A one-dimensional mixture of three Bose gases with contact repulsion

Spinless particles fill an infinite line, with ħ = 1, total density 1 and pair potentials λc δ(x − x′). We bound the ground-state energy per particle, E, at λ = 0.05, 0.1, 1 and 5.

Species | Density | Mass | c with A | c with B | c with C
A (boson) | 0.5 | 1 | 4 | 1 | 4
B (boson) | 0.3 | 1 | 1 | 5 | 2
C (boson) | 0.2 | 1 | 4 | 2 | 6

Bounds on E and e(γ) are rounded outwards (lower ones down, upper ones up). Gaps come from the printed numbers.

A Lieb–Liniger gas of density n, inverse mass μ and coupling g has the energy density μn³e(γ)/2, with γ = g/(μn). Here e rises from γ at weak coupling to π²/3, and is enclosed from its integral equation, at the unrounded γ. The lowest state of any symmetry is bosonic, so this is a lower bound for any set of species that share μ and g. Split H into such pieces, where the μ's of those that hold a species add to at most its 1/mass, and the g's of those that hold a pair to at most its λc. The pieces' energies add to a lower bound.

λ | Piece | n | μ | g | γ | e(γ) ≥ | Energy
0.05 | ABC | 1 | 0.25 | 0.05 | 0.200 | 0.16462 | 0.020578
0.05 | AC | 0.7 | 0.61 | 0.15 | 0.351 | 0.27085 | 0.028335
0.05 | BC | 0.5 | 0.11 | 0.05 | 0.909 | 0.59382 | 0.004083
0.05 | B | 0.3 | 0.64 | 0.15 | 0.781 | 0.52710 | 0.004554
0.05 | C | 0.2 | 0.03 | 0.05 | 8.33 | 2.1773 | 0.000261
So E ≥ 0.05781.
0.1 | ABC | 1 | 0.27 | 0.1 | 0.370 | 0.2835 | 0.03827
0.1 | AC | 0.7 | 0.61 | 0.3 | 0.703 | 0.4841 | 0.05064
0.1 | BC | 0.5 | 0.113 | 0.1 | 1.77 | 0.9675 | 0.00683
0.1 | B | 0.3 | 0.617 | 0.3 | 1.62 | 0.9105 | 0.00758
0.1 | C | 0.2 | 0.007 | 0.1 | 71.4 | 3.113 | 0.00009
So E ≥ 0.1034.
1 | ABC | 1 | 0.38 | 1 | 2.63 | 1.250 | 0.2375
1 | AC | 0.7 | 0.62 | 3 | 6.91 | 2.032 | 0.2161
1 | B | 0.3 | 0.62 | 4 | 21.5 | 2.758 | 0.0231
So E ≥ 0.476. Unused coupling: BC 1, CC 2.
5 | ABC | 1 | 0.82 | 5 | 6.10 | 1.9316 | 0.7920
5 | AC | 0.7 | 0.176 | 15 | 122 | 3.1844 | 0.0961
5 | B | 0.3 | 0.18 | 20 | 370 | 3.2546 | 0.0079
5 | C | 0.2 | 0.004 | 10 | 12500 | 3.2884 | 0.0001
So E ≥ 0.896. Unused coupling: BC 5.

From above, a group of species shares one Lieb–Liniger wavefunction, with μ averaged over its particles and g over its pairs. Groups that overlap are independent, and add the mean field λc n n′ for each two of their species. Separate domains divide the line; n is then the density inside one, and its energy is weighted by its share.

λ | Group | Domain (share) | n | μ | g | γ | e(γ) ≤ | Energy
0.05 | AC | 1 (1) | 0.7 | 1 | 51/245 | 0.297 | 0.23426 | 0.040176
0.05 | B | 1 (1) | 0.3 | 1 | 0.25 | 0.833 | 0.55475 | 0.007489
Mean field adds 0.013500, so E ≤ 0.06117.
0.1 | AC | 1 (1) | 0.7 | 1 | 102/245 | 0.595 | 0.4228 | 0.07251
0.1 | B | 1 (1) | 0.3 | 1 | 0.5 | 1.67 | 0.9284 | 0.01253
Mean field adds 0.02700, so E ≤ 0.1121.
1 | A | 1 (0.75) | 2/3 | 1 | 4 | 6.00 | 1.919 | 0.2132
1 | B | 1 (0.75) | 0.4 | 1 | 5 | 12.5 | 2.462 | 0.0591
1 | C | 2 (0.25) | 0.8 | 1 | 6 | 7.50 | 2.097 | 0.1342
Mean field adds 0.2000, so E ≤ 0.607.
5 | ABC | 1 (1) | 1 | 1 | 15.15 | 15.2 | 2.578 | 1.2890
So E ≤ 1.289.

Method | λ = 0.05 | λ = 0.1 | λ = 1 | λ = 5
E ≥, pieces of one species (0.02 s per λ) | 0.02986 | 0.0515 | 0.181 | 0.241
E ≥, pieces of up to two species (0.05 s) | 0.05384 | 0.0960 | 0.419 | 0.665
E ≥, pieces of up to three species (0.07 s) | 0.05781 | 0.1034 | 0.476 | 0.896
E ≤, all independent | 0.06338 | 0.1186 | 0.852 | 3.592
E ≤, one group | 0.06398 | 0.1191 | 0.681 | 1.289
E ≤, all apart | 0.09433 | 0.1722 | 0.851 | 1.394
E ≤, best grouping | 0.06117 | 0.1121 | 0.607 | 1.289
best gap/upper bound | 5.5% | 7.8% | 22% | 30%